Which operators carry a lower bound: one N–H σ bond and one unpaired electron of HOCH₂···H···NH₂ with H1 2.39 Å from C and 1.02 Å from N

The reacting complex HOCH₂···H···NH₂, with H1 2.39 Å from C and 1.02 Å from N, in a straight line. We keep 3 electrons in 3 localized ROHF/cc-pVDZ orbitals of the doublet, and freeze the other 24. Filled in the mean field: 1 = σ(H1–N). Half filled: 2 = sp(C). Empty: 3 = σ*(H1–N).

Let a_p and b_p remove an up and a down electron from orbital p, and E_pq = a_p†a_q + b_p†b_q. Then H = Σ h_pq E_pq + ½ Σ (pq|rs) (E_pq E_rs − δ_qr E_ps) is defined by these rounded integrals, with h_pq = h_qp and (pq|rs) = (qp|rs) = (rs|pq). Any others are set to zero. That can drop small repulsion integrals. With that and the rounding, this H is only a model of the active space. Energies are in millihartree.
h11 = −1748, h22 = −850, h33 = −776, h12 = 17, h13 = 3, h23 = −68
(11|11) = 760, (11|22) = 223, (11|33) = 673, (22|22) = 563, (22|33) = 250, (33|33) = 658
(12|12) = 6, (13|13) = 166, (23|23) = 15
(11|12) = −37, (11|13) = −41, (11|23) = 43, (22|12) = 20, (22|13) = 36, (22|23) = −50, (33|12) = −25, (33|13) = −8, (33|23) = 40
(12|13) = 18, (12|23) = −4, (13|23) = −9

E₀ is the lowest energy of this finite-basis H for 3 electrons with total spin 1/2. ⟨H⟩ is linear in the moments γ_pq = ⟨E_pq⟩ and Γ(pq|rs) = ⟨E_pq E_rs⟩ − δ_qr γ_ps, the spin-free one- and two-electron reduced density matrices (RDMs). As H is real, we can take the state to be real, with γ_pq = γ_qp and Γ(pq|rs) = Γ(rs|pq) = Γ(qp|sr). Minimizing ⟨H⟩ over all values of the moments that meet a chosen set of necessary conditions is a semidefinite program, and gives a lower bound (the variational 2-RDM method, or bootstrap).

Our operators are the excitations E_pq, the triplet excitations M_pq = √6 b_p†a_q, the singlet pairs S_pq = b_q a_p + b_p a_q, the triplet pairs T_pq = √6 a_q a_p, the hole pairs S† and T†, and c_p = √2 a_p and c†. The square roots only clear fractions. Averaging a state over all directions of its spin leaves γ and Γ unchanged, so we always do so, for trial states too. Then γ and Γ determine the averages of our operators' products. Normal ordering gives
⟨E_pq†E_rs⟩ = δ_pr γ_qs + Γ(qp|rs)
⟨M_pq†M_rs⟩ = 3δ_pr γ_qs − Γ(qp|rs) − 2Γ(qs|rp)
⟨S_pq†S_rs⟩ = Γ(pr|qs) + Γ(ps|qr)
For holes, add 2δ_pq w_rs + 2δ_rs w_pq − δ_ps w_rq − δ_rq w_ps to each Γ(pq|rs), where w = δ − γ.

The N-representability conditions that we impose are:
- Sum rules, two for the number of electrons and one for the total spin: R = Σ γ_pp − 3, R_pq = Σ_r Γ(pq|rr) − 2γ_pq and V = Σ Γ(pq|qp) are zero.
- Box bounds: 0 ≤ γ_pp ≤ 2, 0 ≤ Γ(pp|qq) ≤ 4, and any other γ is within ±1 and Γ within ±2.
- ⟨A†A⟩ ≥ 0 for each single operator A above.
- The square O†O has ⟨O†O⟩ ≥ 0 for every real combination O of the operators in a chosen basis, so that their moment matrix ⟨A†B⟩ is positive semidefinite. It has a block for each type of operator, and the constant 1 counts as type E. Complete blocks give the P (S, T), Q (S†, T†) and G (E, M) conditions.

This H is small enough to diagonalize, so we do that first. To make a trial state, we take the main kets of the exact lowest state, and optimize and round their amplitudes. This trial state, which we don't normalize, gives an upper bound. In its kets, pq creates the singlet pair a_p†b_q† + a_q†b_p†, pp creates a_p†b_p†, and a lone p creates a_p†.
ψ = 100|11 2⟩ − 9|33 2⟩ + |22 3⟩
Its energy is U ≈ −3160.803, and its correlation energy, counted from its first ket, is 14.8. The orbitals hold 1.98, 1.00 and 0.02 electrons. By the gap we mean U minus the lower bound, and by a gain or loss a rise or fall of the lower bound. We also use E₀ to judge our progress and decide when to stop.

We start with all 43 operators in the basis. The bound is then −3160.981, and the gap is 0.178. Adding the T1 and T2 conditions as well, ⟨O†O + OO†⟩ ≥ 0 for every cubic O, would leave 0.164. The question is which of our operators the bound needs, if we let the gap grow to a limit of about 7.1. Choices are made before rounding, and ties or very near ties are broken arbitrarily. Gains, losses and computed bounds follow from the rounded gaps, so a very small gain or loss shows as zero. Moments, matrix entries, weights and other diagnostics are each rounded from unrounded values, so they can disagree in the last digits, or show as zero when small. Numbers are computed in floating point unless they are called proved. Proved bounds are rounded outwards, and the windows between them come from the printed numbers, as do percentages. By the minimizer we mean the optimal moments, taken near their analytic centre if they aren't unique.

Leaving aside the smallest blocks:
block | operators | gap without it | gap with no other block
E | 10 | 0.178 | 14.37
M | 9 | 0.663 | 7.06
S | 6 | 0.667 | 282.4
S† | 6 | 0.259 | 281.6
T | 3 | 0.181 | 1599
T† | 3 | 0.178 | 1496

The dual solution is a certificate: it writes ⟨H⟩ as the bound plus nonnegative terms, such as weighted squares. A term's slack is its value in ψ, so the slacks add up to the gap and show where the bound, or ψ, falls short. In a tight certificate, an operator's square can therefore have a large weight only if the operator nearly annihilates ψ. A certificate's split into squares isn't unique, so squares that we quote in different places can come from different splits.

These are some of the certificate's main squares:
weight | operator | slack
384 | S13 − 0.21 S33 − 0.1 S22 − 0.05 S23 + … | 0.03
251 | M13 − 0.19 M33 − 0.19 M11 − 0.09 M31 + … | 0.09
140 | S13† − 0.68 S11† + 0.25 S22† + 0.2 S12† + … | 0.02
119 | S22 − 0.36 S23 − 0.04 S33 + … | 0.02
57 | S22† + 0.43 S11† + 0.17 S12† + 0.04 S33† + … | 0.01
48 | T13 − 0.08 T23 + … | 0.01
17 | M11 + 0.26 M33 − 0.06 M12 + 0.04 M23 + … | 0.002
Since S13 takes an electron from the nearly empty σ*(H1–N), it nearly annihilates ψ, and its square averages to about 0 there.
To see why M13 and M31 go together, note that M13|33 2⟩ = −M31|11 2⟩. These kets have amplitudes −9 and 100 in ψ, so they cancel in M13 − 0.09 M31. Its square averages to 0.00030 in ψ, against 0.049 for M13 alone.
Since S13† puts an electron into the nearly full σ(H1–N), it nearly annihilates ψ, and its square averages to only 0.0001 there.

We first remove the whole of blocks E, T, T†, c and c†, which leaves a gap of 0.181. We then try removing each operator in turn, and drop M11, which adds little. That leaves a gap of 0.189. From here we remove one operator at a time. Removing an operator is like adding an infinite ε to its diagonal entry in the moment matrix. As ε grows, the bound falls at the rate Z, the operator's diagonal entry in the certificate's Gram matrix. But Z shrinks as other operators take over, at first over the range r = −Z/(dZ/dε). So Zr is a rough guide to the loss. It is usually too low, and far too low if the others can't take over fully. One extra solve gives Z and r for every operator, from the interior-point solver's Hessian on the central path at a barrier weight of gap/200. The first time, we try every removal by solving again. After that we try the four with the least Zr, five at random, and those that lost least when last tried. We take the one that loses least, and the tables show it with a random sample of the others that we tried.

Next we remove S23†, which leaves a gap of 0.203.

With 19 operators left, the gap is 0.203. We try 9 removals, and show 7.
operator | Z | r | Zr | loss
M23 | 0.78 | 0.021 | 0.016 | 0.036
M31 | 2.2 | 0.94 | 2.1 | 0.889
M33 | 38 | 0.0010 | 0.038 | 0.021
S12 | 0.015 | 2.0 | 0.030 | 0.149
S13 | 331 | 0.0010 | 0.33 | 0.061
S33 | 29 | 0.00044 | 0.013 | 0.440
S33† | 0.080 | 0.20 | 0.016 | 0.152
We remove M33, which flips the spin in σ*(H1–N). That makes M31 matter more: its loss rises from 0.889 to 3.81.
The new minimizer has γ33 = 0.01584 (0.01617 in ψ). For A = M33 and B = M23,
⟨A†A⟩ = 3γ33 − 3Γ(33|33) = 0
⟨A†B⟩ = −3Γ(23|33) = −0.0034, ⟨B†B⟩ = 3γ33 − 2Γ(22|33) − Γ(23|32) = 0.025
So O = A + 0.1B has ⟨O†O⟩ = −0.00043, against 0.000003 in ψ.

With 18 operators left, the gap is 0.224. We try 10 removals, and show 6.
operator | Z | r | Zr | loss
M12 | 0.62 | 0.084 | 0.052 | 0.056
M23 | 0.24 | 0.038 | 0.009 | 0.017
M32 | 0.012 | 8.6 | 0.10 | 0.122
S11 | 0.042 | 0.18 | 0.008 | 0.276
S13 | 328 | 0.00067 | 0.22 | 12.63
S13† | 140 | 0.00045 | 0.063 | 28.90
We remove M23, which moves an electron from σ*(H1–N) to sp(C) and flips its spin. That makes S33† matter more: its loss rises from 0.282 to 0.437.

With 17 operators left, the gap is 0.241. We try 10 removals, and show 7.
operator | Z | r | Zr | loss
M12 | 0.70 | 0.081 | 0.057 | 0.063
M13 | 293 | 0.058 | 17 | 3.85
M22 | 0.014 | 89 | 1.2 | 0.811
M31 | 2.3 | 5.8 | 13 | 3.82
M32 | 0.019 | 44 | 0.84 | 0.161
S12 | 0.010 | 3.2 | 0.032 | 1.514
S23 | 17 | 0.14 | 2.4 | 194.6
We remove M12, which moves an electron from sp(C) to σ(H1–N) and flips its spin. That makes S11 matter more: its loss rises from 0.262 to 0.528.
The new minimizer has γ23 = −0.003 (0.001 in ψ; coefficient −136 in ⟨H⟩, counting every term with this moment) and Γ(12|13) = −0.020 (−0.010 in ψ; coefficient 36 in ⟨H⟩). For A = M13, B = M12, C = M31 and D = M21,
⟨A†A⟩ = 3γ33 − 2Γ(11|33) − Γ(13|31) = 0.04778
⟨A†B⟩ = 3γ23 − 2Γ(11|23) − Γ(12|31) = 0.00171, ⟨B†B⟩ = 3γ22 − 2Γ(11|22) − Γ(12|21) = 0.0205
⟨A†C⟩ = −3Γ(13|13) = 0.5251, ⟨B†C⟩ = −3Γ(12|13) = 0.0588, ⟨C†C⟩ = 3γ11 − 2Γ(11|33) − Γ(13|31) = 5.952
⟨A†D⟩ = −3Γ(12|13) = 0.0588, ⟨B†D⟩ = −3Γ(12|12) = 0.001, ⟨C†D⟩ = −2Γ(11|23) − Γ(12|31) = 0.010, ⟨D†D⟩ = 3γ11 − 2Γ(11|22) − Γ(12|21) = 2.97
So O = A + 0.2B − 0.09C − 0.02D has ⟨O†O⟩ = −0.00028, against 0.0013 in ψ.

With 16 operators left, the gap is 0.304. We try 9 removals, and show 6.
operator | Z | r | Zr | loss
M32 | 0.016 | 14 | 0.22 | 0.153
S12 | 0.018 | 1.0 | 0.018 | 3.86
S33 | 19 | 0.0023 | 0.044 | 72.6
S13† | 110 | 0.00014 | 0.015 | 111.2
S22† | 86 | 0.0028 | 0.24 | 69.5
S33† | 0.24 | 0.32 | 0.077 | 0.542
We remove M32, which moves an electron from sp(C) to σ*(H1–N) and flips its spin.
The new minimizer has Γ(13|23) = 0.018 (0.000 in ψ; coefficient −18 in ⟨H⟩) and Γ(12|13) = −0.024 (−0.010 in ψ; coefficient 36 in ⟨H⟩). For A = M13, B = M31, C = M21 and D = M32,
⟨A†A⟩ = 3γ33 − 2Γ(11|33) − Γ(13|31) = 0.04803
⟨A†B⟩ = −3Γ(13|13) = 0.5242, ⟨B†B⟩ = 3γ11 − 2Γ(11|33) − Γ(13|31) = 5.952
⟨A†C⟩ = −3Γ(12|13) = 0.071, ⟨B†C⟩ = −2Γ(11|23) − Γ(12|31) = 0.01, ⟨C†C⟩ = 3γ11 − 2Γ(11|22) − Γ(12|21) = 2.97
⟨A†D⟩ = −3Γ(13|23) = −0.054, ⟨B†D⟩ = 3γ12 − 2Γ(12|33) − Γ(13|32) = 0.00, ⟨C†D⟩ = −3Γ(12|32) = 0.00, ⟨D†D⟩ = 3γ22 − 2Γ(22|33) − Γ(23|32) = 2.98
So O = A − 0.09B − 0.02C + 0.02D has ⟨O†O⟩ = −0.00070, against 0.0015 in ψ.

With 15 operators left, the gap is 0.457. We try 8 removals, and show 6.
operator | Z | r | Zr | loss
S11 | 0.76 | 0.40 | 0.30 | 1.276
S22 | 103 | 0.0046 | 0.47 | 304
S23 | 16 | 0.067 | 1.1 | 397
S11† | 31 | 0.0036 | 0.11 | 69.4
S13† | 188 | 0.00021 | 0.039 | 111.9
S33† | 0.23 | 0.38 | 0.087 | 0.604
We remove S33†, which puts a singlet pair into σ*(H1–N). That makes M31 matter more: its loss rises from 3.63 to 6.44.
The new minimizer has Γ(11|12) = 0.010 (0.000 in ψ; coefficient −74 in ⟨H⟩). For A = S11†, B = S12† and C = S33†,
⟨A†A⟩ = 4 − 4γ11 + 2Γ(11|11) = 0.034
⟨A†B⟩ = −2γ12 + 2Γ(11|12) = 0.023, ⟨B†B⟩ = 2 − γ11 − γ22 + Γ(11|22) + Γ(12|21) = 0.017
⟨A†C⟩ = 2Γ(13|13) = −0.36, ⟨B†C⟩ = 2Γ(13|23) = 0.04, ⟨C†C⟩ = 4 − 4γ33 + 2Γ(33|33) = 3.96
So O = A − 0.8B + 0.1C has ⟨O†O⟩ = −0.031, against 0.0059 in ψ.

With 14 operators left, the gap is 1.061. We try 12 removals, and show 5.
operator | Z | r | Zr | loss
M21 | 0.13 | 33 | 4.3 | 4.44
M22 | 0.016 | 21 | 0.34 | 0.763
M31 | 2.1 | 4.8 | 10 | 6.44
S12 | 0.24 | 3.6 | 0.86 | 38.4
S11† | 12 | 0.17 | 2.0 | 92.1
We remove M22, which flips the spin in sp(C).
The new minimizer has Γ(12|23) = 0.17 (0.00 in ψ; coefficient −8 in ⟨H⟩). For A = M13, B = M22 and C = M31,
⟨A†A⟩ = 3γ33 − 2Γ(11|33) − Γ(13|31) = 0.052
⟨A†B⟩ = −2Γ(12|23) − Γ(13|22) = −0.32, ⟨B†B⟩ = 3γ22 − 3Γ(22|22) = 3.00
⟨A†C⟩ = −3Γ(13|13) = 0.55, ⟨B†C⟩ = −2Γ(12|23) − Γ(13|22) = −0.32, ⟨C†C⟩ = 3γ11 − 2Γ(11|33) − Γ(13|31) = 5.94
So O = A + 0.1B − 0.1C has ⟨O†O⟩ = −0.026, against 0.031 in ψ.

With 13 operators left, the gap is 1.824. We try 8 removals.
operator | Z | r | Zr | loss
M21 | 0.11 | 24 | 2.6 | 3.84
M31 | 2.3 | 7.9 | 18 | 5.80
S11 | 0.52 | 0.74 | 0.38 | 4.93
S13 | 256 | 0.0050 | 1.3 | 229.9
S22 | 119 | 0.016 | 1.9 | 333
S33 | 57 | 0.010 | 0.57 | 314
S12† | 18 | 0.022 | 0.40 | 103.8
S22† | 65 | 0.0011 | 0.072 | 72.1
We remove M21, which moves an electron from σ(H1–N) to sp(C) and flips its spin. That makes S11 matter more: its loss rises from 4.93 to 72.7.
The new minimizer has Γ(12|13) = −0.17 (−0.01 in ψ; coefficient 36 in ⟨H⟩). For A = M13, B = M21 and C = M31,
⟨A†A⟩ = 3γ33 − 2Γ(11|33) − Γ(13|31) = 0.06
⟨A†B⟩ = −3Γ(12|13) = 0.51, ⟨B†B⟩ = 3γ11 − 2Γ(11|22) − Γ(12|21) = 2.96
⟨A†C⟩ = −3Γ(13|13) = 0.60, ⟨B†C⟩ = −2Γ(11|23) − Γ(12|31) = 0.00, ⟨C†C⟩ = 3γ11 − 2Γ(11|33) − Γ(13|31) = 5.92
So O = A − 0.2B − 0.1C has ⟨O†O⟩ = −0.086, against 0.11 in ψ.

Every removal that we try now would take the gap past our limit, so we stop. A check of all the removals shows that the cheapest, of M13, would raise it to 7.75. We end with these 12 operators, for which the bound is −3166.46 and the gap is 5.66:
Complete blocks: S
Block M: M13, M31
Block S†: all but S23† and S33†

Losses don't add. Two operators that can stand in for each other lose more together than the sum, and two that need each other lose less. We try a random 40 of the 54 pairs that share an orbital or a block. These are the three that lose most relative to the sum, the two that lose least, and three more at random:
A | B | without A | without B | without both
M13 | S11 | 2.09 | 72.7 | 387
M13 | S13 | 2.09 | 227.5 | 229.1
M31 | S11 | 2.09 | 72.7 | 387
M31 | S13† | 2.09 | 205.0 | 210.2
S12 | S12† | 51.1 | 104.4 | 417
S13 | S23 | 227.5 | 478 | 658
S11† | S13† | 207.4 | 205.0 | 242.0
S12† | S22† | 104.4 | 71.7 | 109.3

For comparison, a greedy search upwards from an empty basis picks these, with the gap after each: S22 and S23 → 1271; S11, S12, S13 and S33 → 282.4; S11† and S13† → 117.5; S12† and S22† → 7.75; S33† → 4.09; S23† → 0.839.

For a proof in whole numbers, we take the conditions that we chose, and leave out operators or split blocks wherever that loses little. We then search for whole numbers near their sum-of-squares certificate for 10⟨H⟩, by lattice reduction and simulated annealing, having found nothing good enough for 2⟨H⟩ or 4⟨H⟩. Each Gram matrix Z below is given by its lower triangle. It is positive semidefinite, since in Gaussian elimination every pivot is positive, and so Σ Z_AB ⟨A†B⟩ ≥ 0.

M13: 2419
M31: −250 26
Pivots: 2419, 0.16

S13: 3607
S23: −90 1006
S22: −75 −375 708
S33: −240 75 38 373
S11: 10 90 −17 40 12
S12: 0 −40 8 −45 −8 7
Pivots: 3607, 1004, 565, 346, 0.26, 0.05

S13†: 1354
S22†: 55 1123
S11†: −415 32 290
S12†: 180 172 −97 77
Pivots: 1354, 1121, 161, 14

Single squares, with |O|² = O†O: 832|E12|²
Sum rules: −7719 R + 3624 R11 − 320 R12 + 800 R13 − 1478 R22 + 500 R23 + 2972 R33 − 428 V
Subtract the averages of all these from 10⟨H⟩. For example, these coefficients of 10⟨H⟩ split as follows:
γ12: 340 = −300 (S†) + 640 (sum rules)
γ13: 60 = 1660 (S†) − 1600 (sum rules)
γ23: −1360 = −360 (S†) − 1000 (sum rules)
Γ(12|13): 360 = 360 (S)
Γ(12|21): 60 = 832 (single squares) + 7 (S) + 77 (S†) − 856 (sum rules)
Γ(13|13): 1660 = 1500 (M) + 160 (S)
Γ(22|23): −1000 = −1500 (S) + 500 (sum rules)
Γ(23|32): 150 = 1006 (S) − 856 (sum rules)
Γ(23|33): 800 = 300 (S) + 500 (sum rules)
The remainder is −31671 + 63Γ(11|33) + 1059Γ(22|22) − 2Γ(23|23), which by the box bounds is at least −31675.
So E₀ ≥ −31675/10. The computed bound was −3166.46, so this shorter proof gives up 1.04.

With the trial state, we have proved −3167.50 ≤ E₀ ≤ −3160.80, a window of 6.70, or 45% of ψ's correlation energy. Our earlier diagonalization gave E₀ ≈ −3160.97, so the lower bound is off by 6.53 and the upper by 0.17.